Two unequal rooms joined by two doors

The hard box 0 < x < 5, 0 < y < 5 has a thin hard wall at x = 3, open for 0 < y < 1 and 2 < y < 3. Bound the lowest levels of the continuum −∇².

Bounds, including those on the lowest level's shift, are rounded outwards (lower ones down, upper ones up). Gaps, percentages and the shift come from the printed numbers.

Without the wall, the first levels are 2π²/25 = 0.7896 and π²/5 = 1.974. With the doors shut, the first is 34π²/225 = 1.491407. At energy E, the mode sin qy with q = mπ/5 has κ = √(q² − E), and with unit value at the wall and zero at both ends, its slope drops there by D = κ(coth 3κ + coth 2κ).

Weinstein's method lowers the levels by relaxing ψ = 0 on the wall to the single condition ∫gψ dy = 0. Take g = 5 on (1, 1.25), 4 on (1.25, 1.75), 11 on (1.75, 2), 12 on (3, 3.25) and 3 on (3.25, 5), so that G = ∫g sin qy dy = [5 cos(q) − cos(5q/4) + 7 cos(7q/4) − 11 cos(2q) + 12 cos(3q) − 9 cos(13q/4) − 3 cos(5q)]/q. At E = 1.39:

m | κ | D | G | G²/D ≤
1 | 0.99761i | −7.107 | 10.336 | −15.03
2 | 0.4349 | 1.124 | −0.866 | 0.67
3 | 1.4707 | 2.950 | 2.635 | 2.36
4 | 2.2196 | 4.440 | −2.036 | 0.94
5 | 2.912 | 5.824 | −4.131 | 2.94
6 | 3.581 | 7.162 | −2.291 | 0.74
7 | 4.2373 | 8.475 | 4.970 | 2.92
8 | 4.8863 | 9.773 | −0.327 | 0.02
9 | 5.531 | 11.06 | −2.657 | 0.64
10 | 6.172 | 12.34 | 0.477 | 0.02

The later terms add at most 2.72, for a total of at most −1.06. A negative total means that the constraint removes the one level below E, so λ₁ ≥ 1.39. From above, let ψ solve −∇²ψ = Eψ in each room. Across the doors it is piecewise linear, with 0 at the ends and 1 at 0.5 and 3 at 2.5. Its transform is F = [4 sin(q/2) − 2 sin(q) − 6 sin(2q) + 12 sin(5q/2) − 6 sin(3q)]/q². At E = 1.45:

m | κ | D | F | F²D ≤
1 | 1.027237i | −17.67 | 1.641 | −47.58
2 | 0.3594 | 1.037 | 0.284 | 0.09
3 | 1.4502 | 2.910 | −1.017 | 3.01
4 | 2.206 | 4.413 | 0.416 | 0.77
5 | 2.9017 | 5.803 | 1.6211 | 15.26
6 | 3.5724 | 7.145 | 0.350 | 0.88
7 | 4.230 | 8.460 | −0.719 | 4.38
8 | 4.880 | 9.760 | 0.168 | 0.28
9 | 5.525 | 11.05 | 0.8076 | 7.21
11 | 6.806 | 13.61 | −0.5406 | 3.98

The modes that the table skips have F = 0. The later terms add at most 2.54, for a total of at most −9.18. This has the sign of ∫|∇ψ|² − Eψ², so λ₁ ≤ 1.45. With several functions of each kind the sums become matrices, whose negative eigenvalues count the levels. The first row below starts afresh, with a constant g on each piece of wall and a single hat function in each door, and later rows subdivide these, most finely near the wall's tips.

functions g, ψ | λ₁ | λ₂ | λ₃ | λ₄ | λ₁'s gap/shift | time
2, 2 | 1.343 to 1.440 | 2.40 to 2.66 | 2.632 to 2.694 | 3.78 to 3.99 | 131% | 0.1 s
8, 5 | 1.407 to 1.428 | 2.586 to 2.637 | 2.651 to 2.669 | 3.929 to 3.964 | 28% | 0.1 s
15, 12 | 1.4147 to 1.4198 | 2.604 to 2.618 | 2.657 to 2.661 | 3.941 to 3.950 | 6.9% | 0.2 s
32, 29 | 1.41704 to 1.41745 | 2.610 to 2.612 | 2.658 to 2.660 | 3.945 to 3.946 | 0.55% | 0.4 s

The shift of λ₁ from the shut room is 0.07395 to 0.07437, and the table divides by the first. That is 11% of what removing the wall would give, with 40% of it open.